Borromean windows of AABC and its parts, in barrier-ringed wells

Particles move in the three-dimensional continuum at zero total momentum, with H = Σkᵢpᵢ² + gΣxᵢⱼ v(rᵢⱼ), p = −i∇ and v(r) = −exp(−r²) + 0.3 exp(−(r/2)²). Here k = ħ²/2m is 1/10 for A, 1/4 for B and 1 for C, and x is 0.46 for AA, 1 for AB, 2.2 for AC and 3.6 for BC. Like particles are bosons. For AAB, AAC, ABC and AABC, numbered as written, bound the critical g above which H has negative spectrum. Which can be bound while none of their parts is?

Bounds are rounded outwards (lower ones down, upper ones up), which can only narrow a proved window. The table's ratios come from the printed bounds, and are also rounded outwards.

Counting nodes at zero energy shows that p² + gv first binds at g₀ ∈ [8.9724, 8.9725]. So a pair binds at g₀(kᵢ + kⱼ)/x, which is in [3.901, 3.902] for AA, [3.140, 3.141] for AB, [4.486, 4.487] for AC and [3.115, 3.116] for BC.
If the kinetic energy T is at least Σaᵢⱼpᵢⱼ², with each pᵢⱼ conjugate to rᵢⱼ, then H ≥ 0 for g ≤ g₀ min(a/x). The naive shares (kᵢ + kⱼ)/(number of bodies − 1) drop each pair's overall motion, and Hall and Post's (kᵢ + kⱼ)(mᵢ + mⱼ)/Σm do not. Better still, take a simplex with squared edges Dᵢⱼ, put (Dⱼₗ − Dᵢₗ)/2Dᵢⱼ of each spectator's pₗ into pᵢⱼ, match T whenever pᵢ = −pⱼ and the rest vanish, and tune D until a is nearly proportional to x. Shares and their equations are exact rationals, used unrounded, and decimals of a/x are rounded down. In the other direction, a trial state has negative energy above g = ⟨T⟩/⟨−Σxv⟩.

AAB. For AA and AB, the naive a/x = (5/23, 7/40) gives 1.570, and Hall and Post's (0.3623, 0.2041) gives 1.831. Edges D₁₂ = 23 and D₁₃ = 27 give p₁₂ = (p₁ − p₂)/2 and p₁₃ = (p₁ − p₃)/2 + (2/27)p₂. Matching needs
a₁₂ + 0.3628 a₁₃ ≈ 0.2
(1/4) a₁₂ + 1.3296 a₁₃ ≈ 0.35
so T ≈ 0.1121 p₁₂² + 0.2422 (p₁₃² + p₂₃²). Now a/x ≥ (0.2437, 0.2421), and nothing binds up to 2.172.

AAC. For AA and AC, the naive a/x = (5/23, 1/4) gives 1.950, and Hall and Post's (0.4140, 11/42) gives 2.349. Edges D₁₂ = 13 and D₁₃ = 30 give p₁₂ = (p₁ − p₂)/2 and p₁₃ = (p₁ − p₃)/2 + (17/60)p₂. Matching needs
a₁₂ + 0.0939 a₁₃ ≈ 0.2
(1/4) a₁₂ + 1.6136 a₁₃ ≈ 1.1
so T ≈ 0.1380 p₁₂² + 0.6603 (p₁₃² + p₂₃²). Now a/x ≥ (0.3000, 0.3001), and nothing binds up to 2.691.

ABC. For AB, AC and BC, the naive a/x = (7/40, 1/4, 0.1736) gives 1.557, and Hall and Post's (0.3266, 11/30, 0.1157) gives only 1.038. Edges D₁₂ = 54, D₁₃ = 102 and D₂₃ = 101 give p₁₂ = (p₁ − p₂)/2 − (1/108)p₃, p₁₃ = (p₁ − p₃)/2 + (47/204)p₂ and p₂₃ = (p₂ − p₃)/2 + (24/101)p₁. Matching needs
a₁₂ + 0.0727 a₁₃ + 0.0688 a₂₃ ≈ 0.35
0.2593 a₁₂ + a₁₃ + 0.5441 a₂₃ ≈ 1.1
0.2408 a₁₂ + 0.5335 a₁₃ + a₂₃ ≈ 1.25
so T ≈ 0.2484 p₁₂² + 0.5467 p₁₃² + 0.8985 p₂₃². Now a/x ≥ (0.2484, 0.2484, 0.2495), and nothing binds up to 2.228.

AABC. For AA, AB, AC and BC, the naive a/x = (0.1449, 0.1166, 1/6, 0.1157) gives 1.038, and Hall and Post's (8/23, 0.1960, 0.2200, 0.06944) gives only 0.623. Edges D₁₂ = 24, D₁₃ = 28, D₁₄ = 53 and D₃₄ = 54 give p₁₂ = (p₁ − p₂)/2, p₁₃ = (p₁ − p₃)/2 + (1/14)p₂ + (1/56)p₄, p₁₄ = (p₁ − p₄)/2 + (29/106)p₂ + (13/53)p₃ and p₃₄ = (p₃ − p₄)/2 + (25/108)(p₁ + p₂). Matching needs
a₁₂ + (18/49) a₁₃ + 0.1025 a₁₄ ≈ 0.2
(1/4) a₁₂ + (65/49) a₁₃ + 0.0657 a₁₄ + 0.0721 a₃₄ ≈ 0.35
(1/4) a₁₂ + 0.2353 a₁₃ + 1.5984 a₁₄ + 0.5351 a₃₄ ≈ 1.1
0.5364 a₁₃ + 1.1109 a₁₄ + a₃₄ ≈ 1.25
so T ≈ 0.08761 p₁₂² + 0.1895 (p₁₃² + p₂₃²) + 0.4174 (p₁₄² + p₂₄²) + 0.6847 p₃₄². Now a/x ≥ (0.1904, 0.1894, 0.1897, 0.1902), and nothing binds up to 1.699.

Sums of correlated Gaussians (their number and time in brackets) give upper bounds. The last column is the critical g relative to the g at which one of the cluster's pairs first binds, so it is at most 1.
cluster | critical g ≥ | ≤, small basis | ≤, large basis | ratio
AAB | 2.172 | 2.284 (8, 0.2 s) | 2.284 (32, 1.5 s) | [0.691, 0.728]
AAC | 2.691 | 2.866 (8, 0.2 s) | 2.865 (32, 1.5 s) | [0.689, 0.735]
ABC | 2.228 | 2.367 (8, 0.2 s) | 2.366 (32, 1.2 s) | [0.715, 0.760]
AABC | 1.699 | 1.843 (10, 0.3 s) | 1.842 (48, 6.6 s) | [0.545, 0.592]
AAB is bound with no bound part for 2.284 < g ≤ 3.140. AAC is bound with no bound part for 2.865 < g ≤ 3.901. ABC is bound with no bound part for 2.366 < g ≤ 3.115. AABC is bound with no bound part for 1.842 < g ≤ 2.172.